Proving the ground-state spin of an eight-site piece of the square lattice as a hopping varies

The sites, with one orbital each, lie on a square grid:

 1   2       3
     4   5   6   7
             8

The seven nearest-neighbour bonds are 1–2, 4–5–6–7, 2–4, 3–6 and 6–8. The Hamiltonian is H = −t Σ hᵢⱼ + U Σ nᵢ↑nᵢ↓, where hᵢⱼ = Σσ (c†ᵢσ cⱼσ + h.c.) hops along a bond. Here t = 1 and U = 6, so energies are in units of t.

Let H(λ) be this Hamiltonian with the hopping on 2–4 multiplied by λ. E(S) is the finite model's lowest energy with seven electrons and total spin S. Which spin is lowest at each point of 0.6 ≤ λ ≤ 1.6?

Lower bounds are rounded down, intervals where the spin is proved are rounded inwards, and those that contain a crossing outwards. Percentages come from the printed intervals.

Values on a grid prove nothing in between, but each E is a minimum of functions linear in λ, and so is concave. It therefore lies above the chord through any two lower bounds, between their points, and below the straight line ⟨H(λ)⟩ of any one trial state, whose slope is that state's hopping energy on the scaled bonds per unit λ. The lower bounds below come from verified Cholesky factorizations (the numbers of multiplets are 2352 for S = 1/2 and 1344 for S = 3/2; 20 s in all), and the lines from the lowest state at each point, rounded upwards.

λ | E(1/2) ≥ | line above E(1/2) | E(3/2) ≥ | line above E(3/2) | other spins ≥
0.6 | −3.8625 | −3.6721 − 0.3172λ | −3.7794 | −3.4721 − 0.512λ | −3.1335
0.9 | −3.9937 | −3.4806 − 0.57λ | −3.9769 | −3.26 − 0.7964λ | −3.2739
0.975 | −4.0392 | −3.4117 − 0.6435λ | −4.0390 | −3.2031 − 0.8572λ | −3.3196
1 | −4.0556 | −3.387 − 0.6685λ | −4.0606 | −3.1842 − 0.8763λ | −3.3358
1.2 | −4.2094 | −3.1672 − 0.8684λ | −4.2498 | −3.0373 − 1.0103λ | −3.4848
1.6 | −4.6269 | −2.711 − 1.1973λ | −4.6957 | −2.7639 − 1.2073λ | −3.8982

The lines above E(3/2) from λ = 1.2 and 1.6 meet at λ ≈ 1.3878, at a height of −4.4394. The nearest rival chord, under E(1/2), is at −4.4054 there and clears both ends too, so S = 3/2 on that whole interval. Between λ = 0.9 and 0.975, the chord under E(3/2) minus the line −3.4806 − 0.57λ above E(1/2) goes from 0.0167 to −0.00265, which gives S = 1/2 from 0.9 up to 0.964. The points were chosen one at a time, each near the middle of a long stretch that was still open. Using every interval's chords and the lines from its two ends, they decide this much:

point added | proved | share of the range left open
0.6 and 1.6 | S = 1/2 on (0.6, 0.73); S = 3/2 on (1.45, 1.6) | 72%
1 | S = 1/2 on (0.6, 0.85); S = 3/2 on (0.99, 1.06) and (1.34, 1.6) | 42%
1.2 | S = 1/2 on (0.6, 0.85); S = 3/2 on (0.99, 1.6) | 14%
0.9 | S = 1/2 on (0.6, 0.969); S = 3/2 on (0.981, 1.6) | 1.2%
0.975 | S = 1/2 on (0.6, 0.9755); S = 3/2 on (0.9767, 1.6) | 0.12%

The doublet and the quartet cross somewhere in 0.9755 ≤ λ ≤ 0.9767. At λ = 0.975 their lines' slopes are −0.6435 and −0.8572, so raising λ favours the quartet.